¹⁰⁹Xe in the g9/2–d5/2 shell model with a Gaussian force, spin 5/2

¹⁰⁹Xe is modelled as 14 protons and 15 neutrons outside an inert ⁸⁰Zr core, in the finite basis of the orbits 0g9/2 and 1d5/2 at ε = 0 and 3 MeV. They interact only through the force v exp(−r₁₂²/b²), for oscillator orbitals of length b, with v = −30, −30, 6 and 6 MeV in triplet-even, singlet-even, triplet-odd and singlet-odd states. Bound E, the lowest of the 21 levels with spin I = 5/2.

Bounds are rounded outwards (lower ones down, upper ones up). Gaps come from the printed numbers, and each set of other percentages is rounded to sum to 100%, counting any unlisted rest.

Diagonal elements of the interaction V, in MeV:
g9/2–g9/2, J = 0…9: −1.48, −0.81, −0.64, −0.64, −0.29, −0.53, −0.15, −0.64, −0.07, −1.69
g9/2–d5/2, J = 2…7: −0.59, −0.64, −0.36, −0.69, −0.33, −1.66 (T = 0) and −0.94, −0.19, −0.32, −0.02, −0.16, 0.18 (T = 1)
d5/2–d5/2, J = 0…5: −1.39, −0.75, −0.44, −0.70, −0.17, −1.39
Between J = 0 pairs in g9/2, d5/2, V ≈ [−1.48, −0.51; −0.51, −1.39].

Average over all determinants of protons (g9/2)¹⁰ (d5/2)⁴, neutrons (g9/2)¹⁰ (d5/2)⁵. Pair counts times means of the unrounded V, isospin 0 then 1, are 55·(−0.9915) + 135·(−0.2307) for g9/2–g9/2, 45·(−0.7921) + 135·(−0.1439) for g9/2–d5/2 and (35/3)·(−1.0667) + (73/3)·(−0.3401) for d5/2–d5/2. With Σε = 27, this centroid, taken without regard to spin, is −134.47.

H is the sum over 406 pairs of V + (ε₁ + ε₂)/28, whose lowest eigenvalues, with their (J, T), are at least −1.857 (0, 1), −1.758 (7, 0), −1.691 (9, 0) and −1.414 (5, 0). So E ≥ 406·(−1.857) ≥ −753.95. By Sasaki's bound one pair state holds at most (29 − 1)/2 = 14 pairs, so filling the multiplets gives E ≥ 42·(−1.857) + 210·(−1.758) + 154·(−1.691) ≥ −707.59.

Minimizing ⟨H⟩ over two-body density matrices that obey necessary conditions gives a lower bound. Coupled to good angular momentum, the matrix has 44 entries, with ⟨I²⟩ = 35/4 (which fixes the spin only on average) and ⟨T²⟩ ≥ 3/4. D, Q and G require ⟨O†O⟩ ≥ 0 for O = aa, a†a† and a†a, and T1 and T2 require ⟨O†O + OO†⟩ ≥ 0 for a†a†a† and a†a†a, in blocks labelled by the rank and isospin of O. Where a row's optimum clearly violates a block not yet imposed, one is named.
conditions | blocks, largest size | E ≥ | gap | violated eigenvalue | time
D | 16, 3 | −604.79 | 28404% | G(1, 0): −32 | 30 ms
DQ | 32, 3 | −137.02 | 55% | G(5, 0): −0.046 | 70 ms
DG | 36, 4 | −138.81 | 163% | Q(4, 1): −0.075 | 80 ms
DQG | 52, 4 | −136.75 | 38% | T2(5/2, 1/2): −0.064 | 0.1 s
+T1 | 76, 16 | −136.75 | 38% | T2(5/2, 1/2): −0.064 | 0.3 s
+T2 | 103, 50 | −136.59 | 28% | – | 2 s
From above, diagonalization (150 states, 0.4 s) gives −136.12. So −136.59 ≤ E ≤ −136.12 MeV, with the lower bound from the +T2 row, whose own certificate isn't printed. Gaps to that upper bound are shares of 1.65 MeV, the trial state's gain below the centroid.

In the trial state, the DQG certificate's squares make up its gap of 0.63 MeV (G 65%, Q 35%). Of its 20 G blocks, these matter most. Listed, from unrounded values, are the lowest eigenvalue at the DQ optimum, the MeV lost if the block is dropped, its squares' value in the trial state, and the main transitions in its leading square.
block | eigenvalue | loss | value | transitions
(3, 0) | −0.03 | 0.10 | 0.19 | 78% d5/2→g9/2, 20% d5/2→d5/2
(5, 0) | −0.05 | 0.054 | 0.16 | 41% d5/2→d5/2, 35% d5/2→g9/2, 24% g9/2→g9/2
(4, 0) | −0.004 | 0.0051 | 0.02 | 99% d5/2→g9/2

The orbits' occupations (uncertified), and the number of pairs in the fullest J = 0 isotriplet:
optimum | g9/2 | d5/2 | pairs
DQ | 19.93 | 9.07 | 3.49
DQG | 19.95 | 9.05 | 3.23
+T1 | 19.95 | 9.05 | 3.23
+T2 | 19.96 | 9.04 | 3.13
diagonalization | 19.96 | 9.04 | 3.02

The lowest level of each of these spins, with the same H, has these two lower bounds and upper bound:
I | DQG | +T2 | E ≤
1/2 | −136.55 | −136.49 | −134.47
3/2 | −136.63 | −136.54 | −134.12
5/2 | −136.75 | −136.59 | −136.12
7/2 | −136.88 | −136.43 | −135.03
9/2 | −136.59 | −136.14 | −135.09
11/2 | −135.91 | −135.78 | −134.47
13/2 | −135.11 | −135.07 | −134.99
These figures can't order I = 1/2, 3/2, 7/2 or 9/2 against I = 5/2. Above the I = 5/2 level, I = 13/2 lies at 1.05 to 1.60 and I = 11/2 lies at 0.34 to 2.12 MeV.